One electron in SiH₆¹⁹⁺, with neighbouring nuclei 0.5 bohr apart

Nuclei of charges 14, 1, 1, 1, 1, 1 and 1 are fixed with the last six 0.5 bohr from the first, along ±x, ±y and ±z. In atomic units and in the continuum, an electron has h = −∇²/2 − Σ Zₖ/rₖ. Bound its lowest level E.

Final and intermediate bounds are rounded outwards (lower ones down, upper ones up), with their coefficients rounded in the safe direction and distances between nuclei down. Gaps come from the printed bounds.

1. The united atom. With kinetic shares 7/10, 1/20, 1/20, 1/20, 1/20, 1/20, 1/20, h is an average of atoms of charge 20, so E ≥ −20²/2 = −200.

2. A ball around each nucleus. For any vector field F, −∇² ≥ div F − F². Take F outward, of size Z(1 − x²) with x = r/a, in disjoint balls of radius a, and zero outside. In a ball that leaves the potential −W, with W ≤ Z²(1 − x²)²/2 + 2Zx/a + Σ Zₖ/(dₖ − ax), summed over the other nuclei at distances dₖ. That sum is convex, so it lies below its chord. The resulting quartic is convex for x ≥ 0.6, and below that x² − x⁴/2 ≥ 0.82x². Outside the balls the attraction is harmonic, so it peaks on a surface, where it's below W. Hence E ≥ −max W.
Nucleus 1, a = 0.35: the chord runs from 6/0.5 = 12 to 6/0.15 = 40, so
W ≤ 110 + 108x − 196x² + 98x⁴ ≤ max(110 + 108²/(4·160.72), 120) ≤ 128.2.
Nuclei 2, 3, 4, 5, 6 and 7, a = 0.15: the chord runs from 14/0.5 + 4/0.7071 + 1 ≤ 34.66 to 14/0.35 + 4/0.5571 + 1/0.85 ≤ 48.36, so
W ≤ 35.16 + 27.04x − x² + x⁴/2 ≤ max(35.16 + 0.6·27.04 − 0.36·0.82, 61.7) = 61.7.
So E ≥ −128.2.

3. A trial state. Put e^(−s) at nucleus 1, with s = 14r. Its kinetic energy is (1/2)·14², and its potential is 14·v(s), with v = 1/s − (1/s + 1)e^(−2s).
Charge 14 at the centre: v = 1.
Charge 6 at distance 0.5: s = 7 and v ≥ 0.14285.
So E ≤ (1/2)·14² − 14·(14 + 6·0.14285) ≤ −109.9.

Result: −128.2 ≤ E ≤ −109.9. Relative to the trial state's total binding, 109.9, the gaps are 82.0% (united atom) and 16.7% (balls). The nuclei repel by 84/0.5 + 12/(0.5√2) + 3 ≥ 187.9, so the total is at least 59.7, above the −98 of separated nuclei.

Second case. Nuclei of charges 14, 1, 1, 1, 1, 1 and 1 are fixed with the last six 0.8 bohr from the first, along ±x, ±y and ±z.

1. The united atom. As in the last case.

2. A ball around each nucleus.
Nucleus 1, a = 0.56: the chord runs from 6/0.8 = 7.5 to 6/0.24 = 25, so
W ≤ 105.5 + 67.5x − 196x² + 98x⁴ ≤ max(105.5 + 67.5²/(4·160.72), 75) ≤ 112.6.
Nuclei 2, 3, 4, 5, 6 and 7, a = 0.24: the chord runs from 14/0.8 + 4/1.131 + 1/1.6 ≤ 21.67 to 14/0.56 + 4/0.891 + 1/1.36 ≤ 30.23, so
W ≤ 22.17 + 16.90x − x² + x⁴/2 ≤ max(22.17 + 0.6·16.90 − 0.36·0.82, 38.57) ≤ 38.6.
So E ≥ −112.6.

3. A trial state. Put e^(−s) at nucleus 1, with s = 14r. Its kinetic energy is (1/2)·14², and its potential is 14·v(s), with v = 1/s − (1/s + 1)e^(−2s).
Charge 14 at the centre: v = 1.
Charge 6 at distance 0.8: s = 11.2 and v ≥ 0.089285.
So E ≤ (1/2)·14² − 14·(14 + 6·0.089285) ≤ −105.4.

Result: −112.6 ≤ E ≤ −105.4. Relative to the trial state's total binding, 105.4, the gaps are 89.8% (united atom) and 6.8% (balls). The nuclei repel by 84/0.8 + 12/(0.8√2) + 3/1.6 ≥ 117.4, so the total is at least 4.8, above the −98 of separated nuclei.

Third case. Nuclei of charges 14, 1, 1, 1, 1, 1 and 1 are fixed with the last six 1.2 bohr from the first, along ±x, ±y and ±z.

1. The united atom. As in the last case.

2. A ball around each nucleus.
Nucleus 1, a = 0.78: the chord runs from 6/1.2 = 5 to 6/0.42 ≤ 14.29, so
W ≤ 103 + 45.19x − 196x² + 98x⁴ ≤ max(103 + 45.19²/(4·160.72), 50.19) ≤ 106.2.
Nuclei 2, 3, 4, 5, 6 and 7, a = 0.42: the chord runs from 14/1.2 + 4/1.697 + 1/2.4 ≤ 14.45 to 14/0.78 + 4/1.277 + 1/1.98 ≤ 21.59, so
W ≤ 14.95 + 11.91x − x² + x⁴/2 ≤ max(14.95 + 0.6·11.91 − 0.36·0.82, 26.36) ≤ 26.4.
So E ≥ −106.2.

3. A trial state. Put e^(−s) at nucleus 1, with s = 14r. Its kinetic energy is (1/2)·14², and its potential is 14·v(s), with v = 1/s − (1/s + 1)e^(−2s).
Charge 14 at the centre: v = 1.
Charge 6 at distance 1.2: s = 16.8 and v ≥ 0.059523.
So E ≤ (1/2)·14² − 14·(14 + 6·0.059523) ≤ −102.9.

Result: −106.2 ≤ E ≤ −102.9. Relative to the trial state's total binding, 102.9, the gaps are 94.4% (united atom) and 3.2% (balls). The nuclei repel by 84/1.2 + 12/(1.2√2) + 3/2.4 ≥ 78.3, so the total is at least −27.9, above the −98 of separated nuclei.